Heisenberg trigonal bipyramid of five spins with a mode that stretches one bond and shortens another

With Pauli matrices X, Y, Z, and no cut-off on the quanta, whose energy is the unit,
H = h + a†a + gV(a + a†), g = 0.2,
h = Z₁ + Z₂ + Z₃ + Z₄ + Z₅ + 0.25(X₁X₂ + Y₁Y₂ + Z₁Z₂ + X₁X₃ + Y₁Y₃ + Z₁Z₃ + X₁X₄ + Y₁Y₄ + Z₁Z₄ + X₁X₅ + Y₁Y₅ + Z₁Z₅ + X₂X₃ + Y₂Y₃ + Z₂Z₃ + X₂X₄ + Y₂Y₄ + Z₂Z₄ + X₂X₅ + Y₂Y₅ + Z₂Z₅ + X₃X₄ + Y₃Y₄ + Z₃Z₄ + X₃X₅ + Y₃Y₅ + Z₃Z₅),
V = X₁X₅ + Y₁Y₅ + Z₁Z₅ − X₂X₄ − Y₂Y₄ − Z₂Z₄.
Enclose the lowest energy E.

Bounds, which may include a small safety margin, are rounded outwards (lower ones down, upper ones up). Gaps come from the printed numbers.

h has the lowest level −3.250. With |A|² = A†A, dropping |a + gV|² leaves h − 0.04V² ≥ −3.890, where
V² = 6 − 2(X₁X₅ + Y₁Y₅ + Z₁Z₅ + X₂X₄ + Y₂Y₄ + Z₂Z₄) − 2(X₁X₂X₄X₅ + X₁Y₂Y₄X₅ + X₁Z₂Z₄X₅ + Y₁X₂X₄Y₅ + Y₁Y₂Y₄Y₅ + Y₁Z₂Z₄Y₅ + Z₁X₂X₄Z₅ + Z₁Y₂Y₄Z₅ + Z₁Z₂Z₄Z₅).
The bound ignores the commutators
C = [h, V] = 0.5i(X₁Y₄Z₅ − X₁Z₄Y₅ − Y₁X₄Z₅ + Y₁Z₄X₅ + Z₁X₄Y₅ − Z₁Y₄X₅ + X₂Y₄Z₅ − X₂Z₄Y₅ − Y₂X₄Z₅ + Y₂Z₄X₅ + Z₂X₄Y₅ − Z₂Y₄X₅),
D = [V, C] = −2(X₁X₄ + Y₁Y₄ + Z₁Z₄ + X₂X₅ + Y₂Y₅ + Z₂Z₅) + 4(X₄X₅ + Y₄Y₅ + Z₄Z₅) + 2(X₁X₂Y₄Y₅ + X₁X₂Z₄Z₅ − X₁Y₂X₄Y₅ − X₁Z₂X₄Z₅ − Y₁X₂Y₄X₅ + Y₁Y₂X₄X₅ + Y₁Y₂Z₄Z₅ − Y₁Z₂Y₄Z₅ − Z₁X₂Z₄X₅ − Z₁Y₂Z₄Y₅ + Z₁Z₂X₄X₅ + Z₁Z₂Y₄Y₅),
C†C = 3 + X₁X₂ + Y₁Y₂ + Z₁Z₂ − X₄X₅ − Y₄Y₅ − Z₄Z₅ − 0.5(X₁X₄ + Y₁Y₄ + Z₁Z₄ + X₁X₅ + Y₁Y₅ + Z₁Z₅ + X₂X₄ + Y₂Y₄ + Z₂Z₄ + X₂X₅ + Y₂Y₅ + Z₂Z₅) − X₁X₂X₄X₅ − Y₁Y₂Y₄Y₅ − Z₁Z₂Z₄Z₅ − 0.5(X₁Y₂X₄Y₅ + X₁Y₂Y₄X₅ + X₁Z₂X₄Z₅ + X₁Z₂Z₄X₅ + Y₁X₂X₄Y₅ + Y₁X₂Y₄X₅ + Y₁Z₂Y₄Z₅ + Y₁Z₂Z₄Y₅ + Z₁X₂X₄Z₅ + Z₁X₂Z₄X₅ + Z₁Y₂Y₄Z₅ + Z₁Y₂Z₄Y₅).

Eigenstates have ⟨[H, Va]⟩ = ⟨(C − V)a − gV²⟩ = 0. Adding cg times this and its adjoint turns the square into |a + g(1 − c)V − gcC|², and leaves h − g²[(1 + c²)V² − c(1 − c)D + c²C†C]. Its lowest level, a lower bound on E for any c, is at least −3.843 at c = 0.1, −3.831 at 0.15, −3.827 at 0.2, −3.831 at 0.25 and −3.843 at 0.3 (near the best of eleven values tried, 8 ms in all). For c = 0.2 the operator is
h − 0.0416V² + 0.0064D − 0.0016C†C = −0.2544 + Z₁ + Z₂ + Z₃ + Z₄ + Z₅ + 0.2484(X₁X₂ + Y₁Y₂ + Z₁Z₂) + 0.25(X₁X₃ + Y₁Y₃ + Z₁Z₃ + X₂X₃ + Y₂Y₃ + Z₂Z₃ + X₃X₄ + Y₃Y₄ + Z₃Z₄ + X₃X₅ + Y₃Y₅ + Z₃Z₅) + 0.238(X₁X₄ + Y₁Y₄ + Z₁Z₄ + X₂X₅ + Y₂Y₅ + Z₂Z₅) + 0.334(X₁X₅ + Y₁Y₅ + Z₁Z₅ + X₂X₄ + Y₂Y₄ + Z₂Z₄) + 0.0272(X₄X₅ + Y₄Y₅ + Z₄Z₅) + 0.0848(X₁X₂X₄X₅ + Y₁Y₂Y₄Y₅ + Z₁Z₂Z₄Z₅) + 0.0128(X₁X₂Y₄Y₅ + X₁X₂Z₄Z₅ + Y₁Y₂X₄X₅ + Y₁Y₂Z₄Z₅ + Z₁Z₂X₄X₅ + Z₁Z₂Y₄Y₅) − 0.012(X₁Y₂X₄Y₅ + X₁Z₂X₄Z₅ + Y₁X₂Y₄X₅ + Y₁Z₂Y₄Z₅ + Z₁X₂Z₄X₅ + Z₁Y₂Z₄Y₅) + 0.084(X₁Y₂Y₄X₅ + X₁Z₂Z₄X₅ + Y₁X₂X₄Y₅ + Y₁Z₂Z₄Y₅ + Z₁X₂X₄Z₅ + Z₁Y₂Y₄Z₅).

The adiabatic bound works with the coordinate q = (a + a†)/2 instead. The zero-point energy of an oscillator of frequency κ gives a†a ≥ (1 − κ²)q² − (1 − κ)/2, and what is left can be minimized at each q. The lowest level of h + 0.4qV is concave in q, so it lies above its chords, and its slope is at most 1.64 in size. At q = 0, ±0.2, …, ±1.2 it is at least −3.251, −3.498, −3.775, −4.068, −4.369, −4.676, −4.986. With κ = 0.35 the worst piece is −3.141 − 1.535q + 0.8775q² − 0.325, at q ≈ 0.875, so E ≥ −4.138. A finer and wider grid gives −4.137 at κ = 0.35, and a coherent state at q = 0.75 gives E ≤ −3.730.

Ritz gives −3.618 with 1 quantum, −3.728 with 2, −3.7673 with 4 and −3.7686131 with 8. From below, E ≥ x if every 32×32 pivot Fₙ = h + n − x − (n + 1)g²VFₙ₊₁⁻¹V is positive, where a completed square shows Fₙ ≥ n/2 for large n. With that and Ritz at 16 quanta, E is in [−3.7686133, −3.7686132] (40 ms). Relative to the shift from h's level (≈ 0.519) the gaps are 23% (square), 11% (commutator) and 71% (adiabatic).

uncertified means | h | V² | D | C†C
lowest level at c = 0 | −3.25 | 16.00 | 16.00 | 8.00
at c = 0.2 | −3.25 | 16.00 | 16.00 | 8.00
Ritz state, with ⟨a†a⟩ ≈ 0.51 | −3.17 | 15.74 | 7.99 | 6.30

As g varies, with the lower bounds on the left:
g | square | commutator (c) | adiabatic (κ) | E | coherent state
0.05 | −3.290 | −3.287 (0.2) | −3.408 (0.85) | [−3.281, −3.280] | −3.270
0.1 | −3.410 | −3.395 (0.2) | −3.601 (0.65) | [−3.373, −3.372] | −3.342
0.15 | −3.610 | −3.575 (0.2) | −3.840 (0.5) | [−3.533, −3.532] | −3.490
0.2 | −3.890 | −3.827 (0.2) | −4.137 (0.35) | [−3.769, −3.768] | −3.730
0.3 | −4.690 | −4.556 (0.15) | −4.945 (0.15) | [−4.502, −4.501] | −4.487
0.4 | −5.810 | −5.623 (0.1) | −6.064 (0.1) | [−5.592, −5.591] | −5.587